Be³⁺ in a spherical cavity with a Robin wall: Temple and Lehmann bounds

In atomic units, H = −½∇² − 4/r acts in the 3D continuum region r < 1.5, with ∂ψ/∂r = ½ψ at r = 1.5. Enclose E, the lowest level with ℓ = 3. Levels are counted within that sector.

Bounds, including intermediate ones, are rounded outwards (lower ones down, upper ones up). Gaps and percentages come from the printed numbers.

If E < ρ ≤ E₂, the second level, then (H − E)(H − ρ) ≥ 0. That gives Temple's E ≥ ⟨H⟩ − variance/(ρ − ⟨H⟩) whenever ⟨H⟩ < ρ. A polynomial with one node whose local energy Hψ/ψ is proved to exceed 11.3 shows that E₂ does too. Rounding down, take ρ = 11.

Put r = 1.5x and write the radial function as r³ f(x). On 0 < x < 1,
  Hf = [−2x f″ − 16f′ − 24f]/(9x).
The measure is x⁸ dx, and f needs f′(1) = −(9/4)f(1). The first three basis functions are
  f₁ = 13 − 9x,  Hf₁ = −(56/3)/x + 24
  f₂ = 17x − 13x²,  Hf₂ = −(272/9)/x + 20/3 + (104/3)x
  f₃ = 21x² − 17x³,  Hf₃ = −84 + (172/3)x + (136/3)x²
i, j | ⟨fᵢ, fⱼ⟩ | ⟨fᵢ, Hfⱼ⟩ | ⟨Hfᵢ, Hfⱼ⟩
1, 1 | 1357/495 | 7/5 | 16/9
1, 2 | 567/220 | 2144/1485 | 1396/405
2, 2 | 161/66 | 7472/4455 | 144128/18711
1, 3 | 2077/858 | 22/15 | 22156/4455
2, 3 | 839/364 | 919/495 | 156688/13365
3, 3 | 427/195 | 6542/3003 | 357824/19305

Alone, f₁ has ⟨H⟩ = 693/1357 ≈ 0.5107 and variance 0.3877. Subtracting 0.3877/10.49 ≈ 0.0370 gives E ≥ 0.4737.
The 2×2 secular equation 122283ε² − 1550072ε + 715520 = 0 has roots 0.47977 and 12.197 (rounded up), so E ≤ 0.47977. Lehmann's vector, which maximizes the Temple bound, is near
  f = 3f₁ − f₂ = 39 − 44x + 13x²,
  Hf = −(232/9)/x + 196/3 − (104/3)x,
with ⟨H⟩ = 25013/51894 ≈ 0.4820018 and variance 0.027053. Subtracting 0.027053/10.518 ≈ 0.0025721 gives E ≥ 0.47942.
The 3×3 secular equation ε³ − 41.3328ε² + 355.224ε − 160.950 ≈ 0 has roots 0.47955, 11.393 and 29.461 (rounded up), so E ≤ 0.47955. Lehmann's vector is near
  f = 43f₁ − 25f₂ + 5f₃ = 559 − 812x + 430x² − 85x³,
  Hf = −(424/9)/x + 1336/3 − 580x + (680/3)x²,
with ⟨H⟩ ≈ 0.47954320 and variance 2.157e-5. Subtracting 2.157e-5/10.52 ≈ 0.00000205 gives E ≥ 0.47954115.

More polynomials close the gap, which is given relative to Δ = E₂ − E ≈ 10.9:
functions | Ritz upper | Temple with Ritz's vector | Lehmann lower | gap/Δ | seconds
1 | 0.511 | 0.473 | 0.473 | 0.0035 | 0.001
2 | 0.47977 | 0.47911 | 0.47947 | 2.8e-5 | 0.003
3 | 0.4795430 | 0.4795408 | 0.4795412 | 1.7e-7 | 0.003
4 | 0.479542613757 | 0.479542613674 | 0.479542613697 | 5.5e-12 | 0.005

At ρ = 11, raising the lower bound from 0.4795412 to 0.479542613697 closes 79% of the 3-function gap.

Local-energy bounds on the lowest level at four values of ℓ:
ℓ | lower | upper
0 | −8.026 | −8.025
1 | −3.280 | −3.279
2 | −1.591 | −1.590
3 | 0.479 | 0.480
So E lies above the lowest levels of ℓ = 0, 1 and 2.